Ground-state conditions on ⟨YY⟩ for the spin-1/2 anisotropic XY model in a field on the bilayer honeycomb lattice, J = (1, 1), η = 0.25, h = 2.5

Spins 1/2 with Pauli matrices X, Y, Z sit on the infinite bilayer honeycomb lattice. Its 2D cell has four sites (A1 to A4), and A2(−1,0) is A2 shifted by (−1,0) cells. Each cell's eight bonds form two symmetry classes:
class 1, J₁ = 1: A1–A2, A1–A2(−1,0), A1–A2(0,−1), A3–A4, A3–A4(1,0), A3–A4(0,1) (in a layer, making separate nets)
class 2, J₂ = 1: A1–A4, A2–A3 (rungs, making dimers)
H = Σ J (XᵢXⱼ + η YᵢYⱼ) − h Σ Zᵢ counts each bond once, with η = 0.25 and h = 2.5. Bound y₂, the mean of ⟨YY⟩ over the class-2 bonds, from both sides, for every periodic state that has the least energy per site, e.

Bounds and ranges are rounded outwards (lower ends down, upper ends up), and a tiny safety margin can shift even round values. Widths and percentages come from the printed numbers.

Let x₁, x₂ be the means of ⟨XX⟩ over each class, y₁, y₂ those of ⟨YY⟩ over each class and m that of ⟨Z⟩ over the sites. Then e = 1.5 x₁ + 0.5 x₂ + 0.375 y₁ + 0.125 y₂ − 2.5 m. A ground state is stationary, ⟨[H, O]⟩ = 0 for any local O. It is also stable, ⟨P†[H, P]⟩ ≥ 0, as no local operator P can lower its energy (Bratteli–Kishimoto–Robinson). Both conditions are linear in the state, so they survive averaging over symmetries.

Call A1 site 0 and its neighbours A2, A2(−1,0), A2(0,−1), A4 sites 1 to 4. Then
  [H, X₀]/2i = −2.5 Y₀ − 0.25 Z₀Y₁ − 0.25 Z₀Y₂ − 0.25 Z₀Y₃ − 0.25 Z₀Y₄
  [H, Y₀]/2i = 2.5 X₀ + Z₀X₁ + Z₀X₂ + Z₀X₃ + Z₀X₄
For P = aX₀ + ibY₀, stability reads a²(2.5 m − 0.75 y₁ − 0.25 y₂) + 2ab(−2.5) + b²(2.5 m − 3x₁ − x₂) ≥ 0 for all real a and b. In particular a = ±b gives 5m − 0.75 y₁ − 0.25 y₂ − 3x₁ − x₂ − 5 ≥ 0 and 5m − 0.75 y₁ − 0.25 y₂ − 3x₁ − x₂ + 5 ≥ 0.
Stationarity of Y₀X₁, with equivalent strings merged and A1(1,0) as site 5 and A3 as site 7, is
  0.75 m + 2.5 x₁ − 2.5 y₁ − 0.5 ⟨Y₀Z₁Y₅⟩ − 0.25 ⟨Y₀Z₁Y₇⟩ + 2⟨Z₀X₁X₂⟩ + ⟨Z₀X₁X₄⟩ = 0.

Any state bounds e from above. These repeat a unit along the given cell vectors, perhaps with commuting or disjoint gates on top, so that interval arithmetic can evaluate them on the infinite lattice.
optimized unit | repeated by | e ≤
four unentangled spins | (1,0) (0,1) | −2.7812
four spins with 8 commuting gates exp(−iθSᶻSᶻ), one a bond, in local axes | (1,0) (0,1) | −2.7845
one 16-site cluster | (2,0) (0,2) | −2.7839
one 12-site cluster joined by three 4-site gates | (1,1) (1,−2) | −2.7849

The matrix ⟨P†Q⟩ over any list of operators is positive semidefinite in every state. A ground state averaged over symmetries keeps its energy, so entries can be equated under translations and 24 point operations, and many vanish or coincide by spin symmetries and time reversal. Optimizing over the remaining entries, or moments, is a semidefinite program, whose dual certificate is verified in interval arithmetic. The list is centred on A1, with 1 included, and reach is the sum of an operator's sites' distances from the centre, in bonds. This positivity uses X, Y, Z to reach 3 (87); H's own bond strings to reach 3 (32); other Pauli strings on bonds to reach 3 (112); products of spins two steps apart to reach 2 (135). Stability uses X, Y, Z to reach 3 (87); bond strings to reach 1 (36). The equations come from those short products O of two listed operators whose commutator needs no new moment. Each row minimizes and maximizes y₂, and also e where no trial energy is assumed.
row | constraints | moments | equations | y₂ | width, of the possible 2 | e | seconds for y₂
1 | positivity, and e at most the unentangled state's | 1040 | 0 | −0.033 to 0.120 | 7.7% | ≥ −2.7894 | 5
2 | positivity, and e at most the best trial state's | 1040 | 0 | −0.014 to 0.100 | 5.7% | ≥ −2.7894 | 4
3 | positivity and stationarity, with no trial state | 1040 | 49 | −0.946 to 0.946 | 95% | −2.7893 to 2.7893 | 3
4 | row 3, and stability for P on one site | 1040 | 49 | −0.015 to 0.190 | 10% | −2.7893 to −2.5218 | 4
5 | row 3, and stability for sums of one-site operators | 1108 | 61 | 0.019 to 0.155 | 6.8% | −2.7893 to −2.5987 | 5
6 | row 5, with bond strings in those sums | 1408 | 103 | 0.025 to 0.152 | 6.4% | −2.7892 to −2.6328 | 9
7 | row 6 without stationarity | 1408 | 0 | 0.009 to 0.156 | 7.4% | −2.7894 to −2.6259 | 7
8 | row 6, and e at most the best trial state's | 1408 | 103 | 0.026 to 0.050 | 1.2% | ≥ −2.7892 | 6
9 | row 8 with longer lists | 3422 | 204 | 0.027 to 0.042 | 0.75% | ≥ −2.7873 | 78

Row 9 takes X, Y, Z to reach 4 (150); H's own bond strings to reach 5 (80); three-spin products to reach 2 (162) for positivity and X, Y, Z to reach 4 (150) for stability. The trial energy alone (row 2) leaves a window of 0.114, stability and stationarity alone (row 6) leave 0.127, and together (row 8) they leave 0.024. With no wavefunction at all, the conditions prove e ≤ −2.6328, which is weaker than even the unentangled state.

The rows' certificates aren't printed. Row 9 gives the best lower bound on e, and a trial state the best upper one. So −2.7873 ≤ e ≤ −2.7849, which is 0.0037 to 0.0061 below the unentangled state's −2.7812. Diagonalizing 16 sites with periods (2,−2) (1,1) gives an uncertified −2.7861.
The result is 0.027 ≤ y₂ ≤ 0.042, from row 9. The unentangled state has 0.000, which is ruled out, and the best trial state has 0.027. Row 8 also bounds other symmetry-averaged means:
mean | proved range
x₁ | −0.598 to −0.568
x₂ | −0.598 to −0.569
y₁ | 0.025 to 0.048
XX on A1–A3 (2 steps apart) | 0.555 to 0.589
XX on A1–A1(1,0) (2 steps apart) | 0.551 to 0.588
XX on A1–A2(1,−1) (3 steps apart) | −0.588 to −0.545

At other fields, row 6 needs no trial state to give:
h | y₂ | e | width of e's range, relative to its lower end
1 | −0.422 to 0.337 | −2.1313 to −1.1289 | 47%
1.5 | −0.113 to 0.229 | −2.2838 to −1.6814 | 26%
2 | −0.017 to 0.182 | −2.5001 to −2.1604 | 14%
3 | 0.063 to 0.129 | −3.1567 to −3.1094 | 1.5%
4.5 | 0.085 to 0.086 | −4.5689 to −4.5680 | 0.020%
The row for h = 3.5 is left out, as the solver stopped short there.